The binding threshold of a well with an algebraic tail in three dimensions

(a) A particle in three dimensions has H = −∇² + V with V = gP and P = 1/(1 + r²) − (5/2)/(1 + r²)² (ħ²/2m = 1). Enclose the coupling g* > 0 above which it has a negative level with angular momentum ℓ = 2.
(b) As in (a), with P = 1/(1 + r²) − 5/(1 + r²)².

Bounds are rounded outwards (lower ones down, upper ones up). Gaps and percentages come from the rounded numbers as printed.

(a) Writing ψ = r²Yf(r), with Y a spherical harmonic, makes f a radial function in 7 dimensions, with ∇²f = f″ + 6f′/r and weight r⁶. Put y = 1/(1 + r²) ∈ (0, 1], so that y′ = −2ry², r² = 1/y − 1 and P = y − 5y²/2. For real W(r), integrating ‖f′ + Wf‖² by parts gives H = A†A + U, with A = d/dr + W and U = V + div W − W², where div W = W′ + 6W/r. As A†A ≥ 0, H ≥ inf U, and a number lies under U if the difference can be written with no negative term. If U ≥ 0 at some g, nothing binds there or at any smaller g.

At g = 44, W = 19ry/2 has
  div W = 95y/2 + 19y² and W² = 361y/4 − 361y²/4
  U = 5y/4 − 3y²/4 = y(5/4 − 3y/4) ≥ 0
so g* ≥ 44.

Take f = φ = y⁵. Averaging over the normalized φ², ⟨yⁿ⁺¹⟩/⟨yⁿ⟩ = (2n + 13)/(2(n + 10)), so ⟨y⟩ = 13/20 and ⟨y²⟩ = 39/88. Then
  kinetic = ⟨100y − 100y²⟩ = 65 − 975/22 = 455/22
  potential/g = ⟨y − 5y²/2⟩ = 13/20 − 195/176 = −403/880
so it binds once g > (455/22)/(403/880) = 1400/31, and g* ≤ 1400/31 < 45.17.

So 44.00 ≤ g* ≤ 45.17, a gap of 2.6% of g* itself. Numerically (uncertified) g* ≈ 45.111. On the same scale the lower bound misses it by 2.5%, and the upper by 0.13%.

(b) Put y = 1/(1 + r²) ∈ (0, 1], so that y′ = −2ry², r² = 1/y − 1 and P = y − 5y².

At g = 23/2, W = 20ry/3 has
  div W = 100y/3 + 40y²/3 and W² = 400y/9 − 400y²/9
  U = 7y/18 + 5y²/18 ≥ 0
so g* ≥ 23/2.

Take f = φ = y^(27/8). Averaging over the normalized φ², ⟨yⁿ⁺¹⟩/⟨yⁿ⟩ = (4n + 13)/(4n + 27), so ⟨y⟩ = 13/27 and ⟨y²⟩ = 221/837. Then
  kinetic = ⟨729y/16 − 729y²/16⟩ = 351/16 − 5967/496 = 2457/248
  potential/g = ⟨y − 5y²⟩ = 13/27 − 1105/837 = −26/31
so it binds once g > (2457/248)/(26/31) = 189/16, and g* ≤ 189/16 < 11.82.

So 11.50 ≤ g* ≤ 11.82, a gap of 2.7% of g* itself. Numerically (uncertified) g* ≈ 11.813. On the same scale the lower bound misses it by 2.6%, and the upper by 0.059%.